Contact wells on a ring

(a) A particle on a ring of length 5 has H = −d²/dx² − Σgᵢδ(x − xᵢ) (ħ²/2m = 1), with g = (3/2, 1, 1) at the points 0, 2, 4. Enclose the lowest energy E₀.
(b) As in (a), with g = (3/2, 1, 3/2).
(c) As in (a), with g = (3/2, 1, 3).

Bounds are rounded outwards (lower ones down, upper ones up). Gaps and percentages come from the rounded numbers as printed.

(a) At fixed values v on the wells, the least ∫(ψ′² + κ²ψ²) is κv·Mv. A stretch of length L adds coth κL to M's diagonal at both ends and −1/sinh κL between them. So E₀ ≥ −κ² exactly when κM − diag g ≥ 0, and as no off-diagonal entry is positive it is enough that κ(Mv)ᵢ ≥ gᵢvᵢ for one positive v. Rational e^κ makes M rational.

κ = ln(7/2) gives (coth, 1/sinh) = (53/45, 28/45) for L = 1 and (2417/2385, 392/2385) for L = 2. With v = (1, 1, 1),
  (670/477) ln(7/2) ≥ 3/2, as (Mv)₁ = 1742/795 − 392/2385 − 28/45 = 670/477
  (90/53) ln(7/2) ≥ 1, as (Mv)₂ = −392/2385 + 4834/2385 − 392/2385 = 90/53
  (670/477) ln(7/2) ≥ 1, as (Mv)₃ = −28/45 − 392/2385 + 1742/795 = 670/477
so E₀ ≥ −ln²(7/2) > −1.570.

κ = ln(8/3) gives (coth, 1/sinh) = (73/55, 48/55) for L = 1 and (4177/4015, 1152/4015) for L = 2. With v = (9, 5, 7),
  (55266/4015) ln(8/3) ≥ 27/2, as (Mv)₁ = 85554/4015 − 1152/803 − 336/55 = 55266/4015
  (23338/4015) ln(8/3) ≥ 5, as (Mv)₂ = −10368/4015 + 8354/803 − 8064/4015 = 23338/4015
  (29246/4015) ln(8/3) ≥ 7, as (Mv)₃ = −432/55 − 1152/803 + 66542/4015 = 29246/4015
so E₀ ≥ −ln²(8/3) > −0.963.

κ = ln(5/2) gives (coth, 1/sinh) = (29/21, 20/21) for L = 1 and (641/609, 200/609) for L = 2. Then v = (1, 1, 1) has Mv = (234/203, 42/29, 234/203), and κv·Mv = (234/203 + 42/29 + 234/203) ln(5/2) < 3/2 + 1 + 1 = Σgv². So E₀ ≤ −ln²(5/2) < −0.839.

So −0.963 ≤ E₀ ≤ −0.839, a gap of 13% of |E₀|. Numerically (uncertified) E₀ ≈ −0.9356. On the same scale the lower bounds −1.570 and −0.963 miss it by 68% and 2.9%, and the upper by 10%.

(b) κ = ln(7/2) gives (coth, 1/sinh) = (53/45, 28/45) for L = 1 and (2417/2385, 392/2385) for L = 2. With v = (1, 1, 1),
  (670/477) ln(7/2) ≥ 3/2, as (Mv)₁ = 1742/795 − 392/2385 − 28/45 = 670/477
  (90/53) ln(7/2) ≥ 1, as (Mv)₂ = −392/2385 + 4834/2385 − 392/2385 = 90/53
  (670/477) ln(7/2) ≥ 3/2, as (Mv)₃ = −28/45 − 392/2385 + 1742/795 = 670/477
so E₀ ≥ −ln²(7/2) > −1.570.

κ = ln 3 gives (coth, 1/sinh) = (5/4, 3/4) for L = 1 and (41/40, 9/40) for L = 2. With v = (2, 1, 2),
  (113/40) ln 3 ≥ 3, as (Mv)₁ = 91/20 − 9/40 − 3/2 = 113/40
  (23/20) ln 3 ≥ 1, as (Mv)₂ = −9/20 + 41/20 − 9/20 = 23/20
  (113/40) ln 3 ≥ 3, as (Mv)₃ = −3/2 − 9/40 + 91/20 = 113/40
so E₀ ≥ −ln²3 > −1.207.

κ = ln(11/4) gives (coth, 1/sinh) = (137/105, 88/105) for L = 1 and (14897/14385, 3872/14385) for L = 2. Then v = (2, 1, 2) has Mv = (13116/4795, 14306/14385, 13116/4795), and κv·Mv = (26232/4795 + 14306/14385 + 26232/4795) ln(11/4) < 6 + 1 + 6 = Σgv². So E₀ ≤ −ln²(11/4) < −1.023.

So −1.207 ≤ E₀ ≤ −1.023, a gap of 16% of |E₀|. Numerically (uncertified) E₀ ≈ −1.1306. On the same scale the lower bounds −1.570 and −1.207 miss it by 39% and 6.8%, and the upper by 9.5%.

(c) κ = ln 7 gives (coth, 1/sinh) = (25/24, 7/24) for L = 1 and (1201/1200, 49/1200) for L = 2. With v = (1, 1, 1),
  (171/100) ln 7 ≥ 3/2, as (Mv)₁ = 817/400 − 49/1200 − 7/24 = 171/100
  (48/25) ln 7 ≥ 1, as (Mv)₂ = −49/1200 + 1201/600 − 49/1200 = 48/25
  (171/100) ln 7 ≥ 3, as (Mv)₃ = −7/24 − 49/1200 + 817/400 = 171/100
so E₀ ≥ −ln²7 > −3.79.

κ = ln 5 gives (coth, 1/sinh) = (13/12, 5/12) for L = 1 and (313/312, 25/312) for L = 2. With v = (2, 1, 5),
  (209/104) ln 5 ≥ 3, as (Mv)₁ = 217/52 − 25/312 − 25/12 = 209/104
  (451/312) ln 5 ≥ 1, as (Mv)₂ = −25/156 + 313/156 − 125/312 = 451/312
  (495/52) ln 5 ≥ 15, as (Mv)₃ = −5/6 − 25/312 + 1085/104 = 495/52
so E₀ ≥ −ln²5 > −2.60.

κ = ln(9/2) gives (coth, 1/sinh) = (85/77, 36/77) for L = 1 and (6577/6545, 648/6545) for L = 2. Then v = (1, 0, 2) has Mv = (7682/6545, −1944/6545, 24544/6545), and κv·Mv = (7682/6545 + 49088/6545) ln(9/2) < 3/2 + 12 = Σgv². So E₀ ≤ −ln²(9/2) < −2.26.

So −2.60 ≤ E₀ ≤ −2.26, a gap of 14% of |E₀|. Numerically (uncertified) E₀ ≈ −2.451. On the same scale the lower bounds −3.79 and −2.60 miss it by 55% and 6.1%, and the upper by 7.8%.